Contact forces on a line: energy bounds for AAAAABB with masses 1 : 6

Particles on a continuous line, at zero total momentum, have H = Σpᵢ²/2mᵢ − Σgᵢⱼ δ(xᵢ − xⱼ), with ħ = 1, masses m_A = 1 and m_B = 6, and couplings g_AA = 2, g_AB = 3 and g_BB = 0. Like particles are bosons. Bound the bottom E of the spectrum of AAAAABB, and test its stability.

Bounds given as decimals are rounded outwards (lower ones down, upper ones up), and decimal values of ε down. Percentages come from the printed numbers.

Pairs. If the kinetic energy is shared out as Σaᵢⱼpᵢⱼ², with pᵢⱼ conjugate to xᵢ − xⱼ, each attractive pair contributes at least −g²/4a. With μ the reduced mass, the naive a = 1/(12μ) drops the pairs' overall motion, and Hall and Post's a = (mᵢ + mⱼ)/(2μΣm) does not. Their optimized version also mixes spectators' momenta into each pᵢⱼ (particles are numbered alphabetically). Percentages are gaps to the best upper bound, relative to its size.
The attractive pairs AA and AB get a = (1/6, 7/72) and E ≥ 10 × (−6) + 10 × (−162/7) = −2040/7 (144%), or a = (2/17, 49/204) and E ≥ 10 × (−17/2) + 10 × (−459/49) = −8755/49 (50%). With p₁₂ = (p₁ − p₂)/2 and p₁₆ = (p₁ − p₆)/2 − (7/26)(p₂ + p₃ + p₄ + p₅) − (3/13)p₇, the shares can be a = (0.1854, 0.2266), rounded down, and E ≥ −153.3 (28%).

Orderings. Cut space into the orderings of the particles, and split each contact's g into shares y and y′ for the two orderings that meet there. In one ordering, give the particles numbers u that step up by y from left to right. Completing the squares |∂ᵢΨ + 2mᵢuᵢΨ|², with Σmu shifted to 0, absorbs those shares and leaves the energy ε = −2[Σmu² − (Σmu)²/Σm], so E ≥ min ε. One choice is y = g/2. Another is Barta's, 2mᵢuᵢ = −∂ᵢ ln ψ for ψ = exp(−Σκᵢⱼ|xᵢ − xⱼ|) with κ = μg, and then ε is ψ's local energy. Mirror images are counted together.
Here κ = 1 (AA), 18/7 (AB) and 0 (BB).
ordering | ε for y = g/2 | 2mu from ψ | its ε
AAAAABB | −1810/17 | −64/7, −50/7, −36/7, −22/7, −8/7, 90/7, 90/7 | −5570/49
AAAABAB | −3194/17 | −64/7, −50/7, −36/7, −22/7, 54/7, 4, 90/7 | −5498/49
AAAABBA | −1250/17 | −64/7, −50/7, −36/7, −22/7, 54/7, 54/7, 64/7 | −6722/49
AAABAAB | −3418/17 | −64/7, −50/7, −36/7, 18/7, 2, 4, 90/7 | −734/7
AAABABA | −2762/17 | −64/7, −50/7, −36/7, 18/7, 2, 54/7, 64/7 | −6362/49
AAABBAA | −970/17 | −64/7, −50/7, −36/7, 18/7, 18/7, 50/7, 64/7 | −7298/49
AABAAAB | −3850/17 | −64/7, −50/7, −18/7, 0, 2, 4, 90/7 | −4490/49
AABAABA | −3130/17 | −64/7, −50/7, −18/7, 0, 2, 54/7, 64/7 | −5714/49
AABABAA | −154 | −64/7, −50/7, −18/7, 0, 18/7, 50/7, 64/7 | −950/7
ABAAAAB | −4490/17 | −64/7, −54/7, −2, 0, 2, 4, 90/7 | −3554/49
ABAAABA | −218 | −64/7, −54/7, −2, 0, 2, 54/7, 64/7 | −4778/49
BAAAAAB | −314 | −90/7, −4, −2, 0, 2, 4, 90/7 | −2330/49
Halving is limited by BAAAAAB, where u = (0, 3/2, 5/2, 7/2, 9/2, 11/2, 7) and E ≥ −2[1461/4 − (119/2)²/17] = −314 (163%). Barta's choice is limited by AAABBAA, and gives E ≥ −7298/49 (25%).

Best shares. Maximizing min ε, with y + y′ ≥ g at each contact, is a convex problem, whose solution is rounded here. The last column compares its multipliers with the orderings' probabilities in the best one-term trial state, each rounded so that they add up to 1.
ordering | y | ε | probability
AAAAABB | 1, 1, 1, 1, 1.78, 0 | −120.9 | 0.046 / 0.048
AAAABAB | 1, 1, 1, 2.03, 1.22, −0.18 | −120.5 | 0.060 / 0.063
AAAABBA | 1, 1, 1, 2.13, 0, 3.18 | −120.6 | 0.133 / 0.124
AAABAAB | 1, 1, 2.32, 0.97, 1, −0.07 | −120.9 | 0.061 / 0.069
AAABABA | 1, 1, 2.38, 0.87, 0.17, 3.07 | −120.7 | 0.148 / 0.135
AAABBAA | 1, 1, 2.49, 0, 2.83, 1 | −120.8 | 0.206 / 0.169
AABAAAB | 1, 2.63, 0.68, 1, 1, −0.02 | −120.5 | 0.049 / 0.065
AABAABA | 1, 2.67, 0.62, 1, 0.27, 3.02 | −121.0 | 0.127 / 0.129
AABABAA | 1, 2.73, 0.51, 0.51, 2.73, 1 | −120.2 | 0.095 / 0.081
ABAAAAB | 2.95, 0.37, 1, 1, 1, 0.02 | −120.6 | 0.030 / 0.052
ABAAABA | 2.98, 0.33, 1, 1, 0.33, 2.98 | −120.8 | 0.040 / 0.052
BAAAAAB | 0.05, 1, 1, 1, 1, 0.05 | −120.9 | 0.005 / 0.013
So E ≥ −121.0, and with six decimals in y, E ≥ −120.7 (1.2%, 0.1 s).

Upper bounds. The state exp(−Σ c × gap between neighbours) is continuous if each rate c depends only on the two groups that the gap separates, and an ordering then has weight Π1/c, as does its mirror image.
Barta's ψ has c = 64/7 (A|AAAABB), 90/7 (B|AAAAAB), 114/7 (AA|AAABB), 118/7 (AB|AAAAB), 180/7 (BB|AAAAA), 150/7 (AAA|AABB), 132/7 (AAB|AAAB) and 172/7 (ABB|AAAA), and the weighted mean of its ε gives E ≤ −113.9. Rates (8.6, 17, 16, 20, 26, 21, 22, 24) give −118.1, and a sum of six such terms gives −119.3 (2.5 s).

Result. The same method bounds the fragments, whose energies are the break-up thresholds. For the whole cluster, −120.7 ≤ E ≤ −119.3. The thresholds obey E(AAAABB) ≥ −80.8, E(AAAAAB) ≥ −63.1, E(AAABB) + E(AA) ≥ −50.7 and E(AAAAB) + E(AB) ≥ −43.6, and the rest are no lower than the last, so AAAAABB is stable by at least 38.